Ising model on the spinel cation lattice, with J₁, J₂, J₃, J₅, J₅′ and J₆

The infinite spinel cation lattice has sites (1,1,−3), (3,−1,−1) of type A and (0,0,0), (2,2,0), (2,0,2), (0,2,2) of type B, repeated with periods (4,4,0), (4,0,4) and (0,4,4), with metric R² = x² + y² + z². Each site has a spin σ = ±1, and H = Σ J σᵢσⱼ, counting each pair once, with couplings labelled by symmetry class.

class | R² | example | pairs per site
1 | 8 | (0,0,0) to (2,2,0), B–B | 2
2 | 11 | (−3,1,1) to (0,0,0), A–B | 4
3 | 12 | (−1,3,−1) to (−3,1,1), A–A | 2/3
5 | 27 | (5,1,1) to (0,0,0), A–B | 4
5′ | 27 | (3,3,3) to (0,0,0), A–B, Δz = ±3 | 4/3
6 | 32 | (1,−3,1) to (−3,1,1), A–A | 2

Bound the ground-state energy per site, E₀, for (J₁, J₂, J₃, J₅, J₅′, J₆) = (−5, −1, 2, 1, 5, 5) and (3, −1, 2, 1, 1, 1).

With spatial averages C = ⟨σᵢσⱼ⟩, the energy per site is E = 2J₁C₁ + 4J₂C₂ + (2/3)J₃C₃ + 4J₅C₅ + (4/3)J₅′C₅′ + 2J₆C₆. An inequality that holds in every state of a small cluster can be averaged over all the cluster's symmetry images. That makes it a linear constraint on these moments in any configuration, periodic or not. Below, a, b, c, … are the values on a cluster's sites, in order, and brackets give the classes of their pairs. Each step adds a constraint that the last optimum violates, and minimizes E again. The steps were picked from a wider search, with the final certificate known.

For (−5, −1, 2, 1, 5, 5), E = −10C₁ − 4C₂ + (4/3)C₃ + 4C₅ + (20/3)C₅′ + 10C₆. Term by term, E ≥ −36 at the moments (C₁, C₂, C₃, C₅, C₅′, C₆) = (1, 1, −1, −1, −1, −1).
On the triangle a (0,0,0), b (2,2,0), c (−1,−1,3) [ab in class 1; ac in 2; bc in 5′], ⟨(b+c−a)²⟩ = 3 − 2C₁ − 2C₂ + 2C₅′ ≥ 1, as the sum is odd, so L₁ = 1 − C₁ − C₂ + C₅′ ≥ 0. It was −2 at the last optimum; now linear programming gives E ≥ −28 at (1, −1, −1, −1, −1, −1).
On the equilateral triangle a (1,1,−3), b (1,−3,1), c (−3,1,1) [all pairs in class 6], (a+b+c)² ≥ 1 gives L₂ = 1 + 3C₆ ≥ 0. It was −2; now E ≥ −64/3 at (1, −1, −1, −1, −1, −1/3).
On (0,0,0), (5,1,1), (1,5,1) [ab, ac in 5; bc in 6], (a+b+c)² ≥ 1 gives L₃ = 1 + 2C₅ + C₆ ≥ 0. It was −4/3; now E ≥ −56/3 at (1, −1, −1, −1/3, −1, −1/3).
On (−1,3,−1), (0,0,0), (−3,1,1) [ab, bc in 2; ac in 3], (a+b+c)² ≥ 1 gives L₄ = 1 + 2C₂ + C₃ ≥ 0. It was −2; now E ≥ −16 at (1, 0, −1, −1/3, 0, −1/3).
On (0,0,0), (2,2,0), (−3,1,1) [ab in 1; ac in 2; bc in 5], (b+c−a)² ≥ 1 gives L₅ = 1 − C₁ − C₂ + C₅ ≥ 0. It was −1/3, but (1, −1/3, −1/3, −1/3, −1/3, −1/3) still reaches −16.
On a (−3,−3,−3), b (1,1,−3), c (0,0,0), d (1,−3,1), e (−3,1,1) [bc, cd, ce in 2; ac in 5′; ab, ad, ae, bd, be, de in 6], ⟨(a+b+c+d+e)²⟩ = 5 + 6C₂ + 2C₅′ + 12C₆ ≥ 1, so L₆ = 2 + 3C₂ + C₅′ + 6C₆ ≥ 0. It was −4/3; now E ≥ −44/3 at (1, 0, −1, 0, 0, −1/3).
On the centred tetrahedron a (5,−3,−3), b (1,1,−3), c (3,−1,−1), d (1,−3,1), e (5,1,1) [ac, bc, cd, ce in 3; ab, ad, ae, bd, be, de in 6], ⟨(a+b+c+d+e)²⟩ = 5 + 8C₃ + 12C₆ ≥ 1, so L₇ = 1 + 2C₃ + 3C₆ ≥ 0. It was −2; now E ≥ −124/9 at (1, −1/3, −1/3, −1/3, −1/3, −1/9).
On a (0,0,0), b (5,1,1), c (1,5,1), d (3,3,3), e (1,1,5) [bd, cd, de in 3; ab, ac, ae in 5; ad in 5′; bc, be, ce in 6], ⟨(a+b+c+d+e)²⟩ = 5 + 6C₃ + 6C₅ + 2C₅′ + 6C₆ ≥ 1, so L₈ = 2 + 3C₃ + 3C₅ + C₅′ + 3C₆ ≥ 0. It was −2/3; now E ≥ −68/5 at (1, −1/5, −1/5, −1/5, −1/5, −1/5).
The certificate is E + 68/5 = 5L₁ + (16/5)L₅ + (7/5)L₆ + (4/15)L₇ + (4/15)L₈ + (9/5)(1 − C₁), in which no term is negative. From above, a search of periodic cells suggests σ = −1 only where 2x + z ≡ 1, 3, 5 mod 10 (30-site cell). Per cell 0 of 60, 72 of 120, 12 of 20, 72 of 120, 24 of 40 and 36 of 60 pairs are antiparallel, which matches the optimum, so E₀ = −68/5.
Relative to the ordering energy (a uniformly random configuration’s energy minus this one’s), 68/5, the gap went 165%, 106%, 57%, 37%, 18%, 18%, 7.8%, 1.3%, 0, and dropping one constraint reopens it to 47% (L₁), 7.8% (L₅), 18% (L₆), 1.3% (L₇) or 1.3% (L₈). For general couplings the multipliers are J₅′ − J₂ − J₅ on L₁, (8J₅ + 4J₆ − 12J₂ − 2J₃ − 4J₅′)/5 on L₅, (3J₂ − 2J₃ + 3J₅ + J₅′ + 4J₆)/15 on L₆, (2J₃ + 6J₆ − 18J₂ − 18J₅ − 6J₅′)/15 on L₇, (12J₂ + 2J₃ + 12J₅ + 4J₅′ − 4J₆)/15 on L₈ and (17J₂ + 2J₃ − 10J₁ − 3J₅ − J₅′ − 4J₆)/5 on (1 − C₁). Varying J₆ alone, the proof holds for 13/3 ≤ J₆ ≤ 6. Above 6 the structure is beaten by σ = −1 only where y ≡ 1, 7 mod 8 (12-site cell), with moments (1, 0, 0, 0, 0, −1/3).

For (3, −1, 2, 1, 1, 1), E = 6C₁ − 4C₂ + (4/3)C₃ + 4C₅ + (4/3)C₅′ + 2C₆. With L₁ to L₈, E ≥ −124/9 at (−1, 1, −1/3, −1, −1, 1).
On a (5,−3,−3), b (1,1,−3), c (3,−1,−1), d (0,0,0), e (2,2,0), f (1,−3,1), g (5,1,1), k (2,0,2), l (0,2,2), add these lines, whose means follow the arrows:
  3(dl + el + kl) + 2(de + dk + ek) → 15C₁
  bd + be + df + eg + fk + gk → 6C₂
  −ac → −C₃
  2(bl + fl + gl) + bk + dg + ef → 9C₅
  cl → C₅′
  ab + af + ag + bf + bg + fg → 6C₆
Over 2⁹ states the least sum is −8, so L₉ = 8 + 15C₁ + 6C₂ − C₃ + 9C₅ + C₅′ + 6C₆ ≥ 0. It was −14/3; now E ≥ −188/15 at (−1, 1, −4/5, −8/15, −1, 1).
On (3,−1,−1), (0,0,0), (3,3,3) [ab in 2; bc in 5′; ac in 6], (b+c−a)² ≥ 1 gives L₁₀ = 1 − C₂ + C₅′ − C₆ ≥ 0. It was −2; now E ≥ −56/5 at (−1, 1, −1, −7/15, 3/5, 3/5).
On a (−3,−3,−3), b (1,1,−3), c (0,−2,−2), d (−2,0,−2), e (−2,−2,0), f (0,0,0), g (2,2,0), k (1,−3,1), l (−3,1,1), m (2,0,2), o (0,2,2), add:
  3(fg + fm + fo + gm + go + mo) + 2(cd + ce + cf + de + df + ef) → 30C₁
  −2(ac + ad + ae + bc + bd + ck + dl + ek + el) − 3(bg + km + lo) → −27C₂
  3(bm + bo + gk + gl + ko + lm) → 18C₅
  4(be + cl + dk) + af → 13C₅′
  −(ab + ak + al) − 6(bk + bl + kl) → −21C₆
Over 2¹¹ states the least sum is −31, so L₁₁ = 31 + 30C₁ − 27C₂ + 18C₅ + 13C₅′ − 21C₆ ≥ 0. It was −196/5; now E ≥ −542/65 at (−42/65, 37/39, 0, −1/3, 1, −1/3).
On the sites of L₉, add:
  2(de + dk + dl + ek + el + kl) → 12C₁
  bd + be + df + eg + fk + gk − (cd + ce + ck) → 3C₂
  −(ac + bc + cf + cg) → −4C₃
  bk + bl + dg + ef + fl + gl → 6C₅
  −cl → −C₅′
  ab + af + ag + bf + bg + fg → 6C₆
Over 2⁹ states the least sum is −6, so L₁₂ = 6 + 12C₁ + 3C₂ − 4C₃ + 6C₅ − C₅′ + 6C₆ ≥ 0. It was −254/65; now E ≥ −268/35 at (−47/105, 1, −8/35, −43/105, 1, −19/105).
On a (2,−2,−4), b (4,0,−4), c (5,−3,−3), d (1,1,−3), e (2,−4,−2), f (0,−2,−2), g (6,0,−2), k (4,2,−2), l (3,−1,−1), m (4,−4,0), o (6,−2,0), p (0,0,0), r (2,2,0), s (1,−3,1), t (5,1,1), u (4,−2,2), v (2,0,2), add:
  3(ab + ae + af + bg + bk + ef + em + fp + gk + go + kr + mo + mu + ou + pr + pv + rv + uv) → 54C₁
  −3(ac + ad + al + bc + bd + bl + ce + cg + cm + co + df + dk + dp + dr + el + es + fl + fs + gl + gt + kl + kt + lm + lo + lp + lr + lu + lv + ms + ot + ps + rt + su + sv + tu + tv) → −108C₂
  5(cl + dl + ls + lt) → 20C₃
  cd + cs + ct + ds + dt + st → 6C₆
Over 2¹⁷ states the least sum is −44, so L₁₃ = 22 + 27C₁ − 54C₂ + 10C₃ + 3C₆ ≥ 0. It was −1642/35; now E ≥ −19112/3361 at (−2657/10083, 1029/3361, 743/3361, −1365/3361, −2963/3361, −631/3361).
On a (0,0,0), b (6,6,0), c (5,1,1), d (1,5,1), e (3,3,3), f (1,1,5), g (5,5,5), k (6,0,6), l (0,6,6), add:
  5(ce + de + ef + eg) → 20C₃
  3(ac + ad + af + bc + bd + bg + ck + dl + fk + fl + gk + gl) → 36C₅
  3(ae + be + ek + el) → 12C₅′
  4(cd + cf + cg + df + dg + fg) → 24C₆
Over 2⁹ states the least sum is −20, so L₁₄ = 5 + 5C₃ + 9C₅ + 3C₅′ + 6C₆ ≥ 0. It was −4440/3361; now E ≥ −38504/7077 at (−329/1011, 671/2359, 617/2359, −2165/7077, −2057/2359, −369/2359).
The certificate is E + 38504/7077 = (388/2359)L₉ + (934/2359)L₁₀ + (46/2359)L₁₁ + (160/2359)L₁₂ + (1678/21231)L₁₃ + (4156/21231)L₁₄. Take σ = −1 only at (0,0,−8), (0,2,−6), (3,3,−5), (4,0,−4), (1,1,−3), (−2,0,−2), (4,2,−2), (2,4,−2), (3,−1,−1), (6,−2,0), (0,0,0), (10,2,0), (−3,1,1), (2,0,2), (−2,4,2), (−1,−1,3), (2,−2,4), (−4,0,4), (−2,2,4), (0,−2,6), (4,2,6), (3,−1,7), (0,0,8), (5,1,9), (2,0,10), (1,1,13), with periods (0,8,0), (8,4,4), (−4,4,16) (54-site cell). Per cell 72 of 108, 84 of 216, 16 of 36, 132 of 216, 60 of 72 and 68 of 108 pairs are antiparallel, and the moments are (−1/3, 2/9, 1/9, −2/9, −2/3, −7/27), so −38504/7077 ≤ E₀ ≤ −136/27. The gap, (934/2359)·(10/27) + (46/2359)·(70/9) + (1678/21231)·(4/3) = 25712/63693, comes from L₁₀ = 10/27, L₁₁ = 70/9 and L₁₃ = 4/3. The search did not close it.
Relative to the ordering energy, 136/27, the gap went 174%, 149%, 122%, 66%, 52%, 13%, 8.0%, and dropping one constraint widens it to 15% (L₉), 8.7% (L₁₀), 13% (L₁₁), 9.2% (L₁₂), 52% (L₁₃) or 13% (L₁₄). The simpler choice of σ = −1 only at (1,1,−3), (0,−2,−2), (4,2,−2), (3,−1,−1), (6,−2,0), (0,0,0), (−6,2,0), (1,−3,1), (0,−6,2), (−6,0,2), (2,0,2), (−5,3,3), (−1,7,3), (−2,2,4), (0,4,4), (1,1,5), (−2,0,6), (0,0,8), with periods (8,4,−4), (8,−4,4), (4,8,4) (36-site cell) has moments (−5/18, 1/4, 1/6, −1/4, −3/4, −2/9), so the certificate's nonzero terms are L₉ = 5/6, L₁₀ = 2/9, L₁₁ = 19/3, L₁₂ = 2/3 and L₁₃ = 2, and it lies (388/2359)·(5/6) + (934/2359)·(2/9) + (46/2359)·(19/3) + (160/2359)·(2/3) + (1678/21231)·2 = 11716/21231 above the lower bound.

The searches whose results were kept took 1 s.